Sum-rule bounds on the polarizability of hydrogen sulfide

Hydrogen sulfide, H₂S, lies in the yz plane, with z pointing from S along the bisector of its two equal bonds. It has S–H = 1.35 Å and ∠HSH = 92°. Ĥ is the Coulomb Hamiltonian of 8 electrons (10 more are frozen) in 8 orbitals: 4a₁² 2b₂² 5a₁² 2b₁² of Hartree–Fock (RHF) in aug-cc-pVDZ, and the 4 virtual combinations spanning their coupled response to an electric field along z. Its rounded integrals define a finite-basis problem, not the continuum one. Energies are in Eh, with totals counted from E(RHF) = −398.698 Eh. The Fock levels are 4a₁ −0.981 (74% on S), 2b₂ −0.586 (52% on H), 5a₁ −0.501 (79% on S), 2b₁ −0.385 (100% on S), v₁ 0.162, v₂ 0.180, v₃ 0.341 and v₄ 0.472. Percentages are uncertified weights of orbitals on sets of like atoms and, below, of vectors in excitations i → a of the RHF determinant (only the largest are listed).

ψ is the lowest of 492 ¹A₁ states (in C₂v). An excited state n, at ω above it, has strength s = |⟨n|Z|ψ⟩|², where Z sums the electrons' coordinates. Bound α_zz = 2Σs/ω in atomic units, from the sums m_k = Σsωᵏ, which are expectation values in ψ, and a sharp floor under ω. Bounds are rounded outwards. Widths are taken from the printed bounds; other table entries, intermediate steps and diagnostics use unrounded values.

Z takes ψ into 491 excited ¹A₁ states, as 44% 5a₁ → v₂, 26% 2b₁ → v₃ and 25% 2b₂ → v₁. The lowest (82% 5a₁ → v₂) has ω ≥ Δ = 0.408. Both ψ and Δ come from an untimed diagonalization, and are then verified. The sums are m₀ = 6.01649, m₁ = 3.13317, m₂ = 1.66496 and m₃ = 0.917913. Putting every ω at Δ gives Unsöld's α_zz ≤ 2m₀/Δ = 12.033/0.408 ≈ 29.5. The mean is a₁ = m₁/m₀ = 0.52076, so by convexity α_zz ≥ 12.033/0.52076 ≈ 23.10. With the variance b₁² = m₂/m₀ − a₁² ≈ 0.00554, the worst case is a 2×2 matrix with elements a₁, b₁ and a* that has one level at Δ. That needs a* = 0.408 + 0.00554/(0.52076 − 0.408) ≈ 0.4571, so α_zz ≤ 12.033/(0.52076 − 0.00554/0.4571) ≈ 23.66. From m₃ the true element is a₂ ≈ 1.006, and 12.033/(0.52076 − 0.00554/1.006) ≈ 23.35 is a lower bound again. In general the sums through m_2k fix k Lanczos steps, and α_zz = 2m₀/(a₁ − b₁²/(a₂ − b₂²/…)). As the derivatives of 1/ω alternate in sign, this is too low when cut off after a_k (Gauss), and too high when closed by the a* that puts a pole at Δ (Radau):
k | a_k | b_k | a* | α_zz ≥ | ≤ | width/middle
1 | 0.5208 | 0.07441 | 0.4571 | 23.10 | 23.66 | 2.4%
2 | 1.006 | 0.5674 | 0.9946 | 23.35 | 23.48 | 0.56%
3 | 1.497 | 0.7108 | 1.414 | 23.421 | 23.452 | 0.13%
4 | 1.887 | 0.7590 | 1.624 | 23.4413 | 23.4479 | 0.028%

The 4 steps take 1 ms. At k = 2, Gauss puts the rounded strengths 5.884 at 0.510 and 0.132 at 1.017, and Radau 1.105 at 0.408, 4.896 at 0.543 and 0.015 at 1.570. The uncertified spectrum's main lines are 0.798 at 0.409 (82% 5a₁ → v₂), 0.184 at 0.456 (57% 2b₁ → v₃) and 4.93 at 0.533 (53% 2b₂ → v₁). Radau's pole at Δ gives 23% of its bound, and the real level 17% of α_zz. The upper side has 21% of the unrounded slack. The oscillator strengths sum to 2m₁ = 6.27, against 8 active electrons.

For comparison, coupled Hartree–Fock with all electrons and all of aug-cc-pVDZ gives α_zz = 22.7 (uncertified). At a frequency ν < 0.408, 2/ω becomes 1/(ω − ν) + 1/(ω + ν). At k = 4, the ν² coefficient of α_zz lies in [92.24, 92.73], and α_zz(ν) in:
ν | k = 1 | k = 2 | k = 4
0.12 | [24.40, 25.19] | [24.71, 24.92] | [24.853, 24.870]
0.24 | [29.3, 31.6] | [29.95, 30.72] | [30.43, 30.55]
0.37 | [46.6, 75.9] | [49.1, 64.2] | [54.2, 60.9]

Changing S–H from 1.35 Å, with new orbitals:
S–H | Δ | m₀ | a₁ | b₁ | α_zz at k = 1 | at k = 4
1.20 Å | 0.433 | 5.600 | 0.5554 | 0.0892 | [20.16, 20.77] | [20.5435, 20.5503]
1.60 Å | 0.344 | 6.697 | 0.4627 | 0.0786 | [28.9, 30.0] | [29.494, 29.512]
1.80 Å | 0.290 | 7.153 | 0.4190 | 0.0923 | [34.1, 36.3] | [35.109, 35.152]

So α_zz rises at each step from 1.20 Å to 1.80 Å.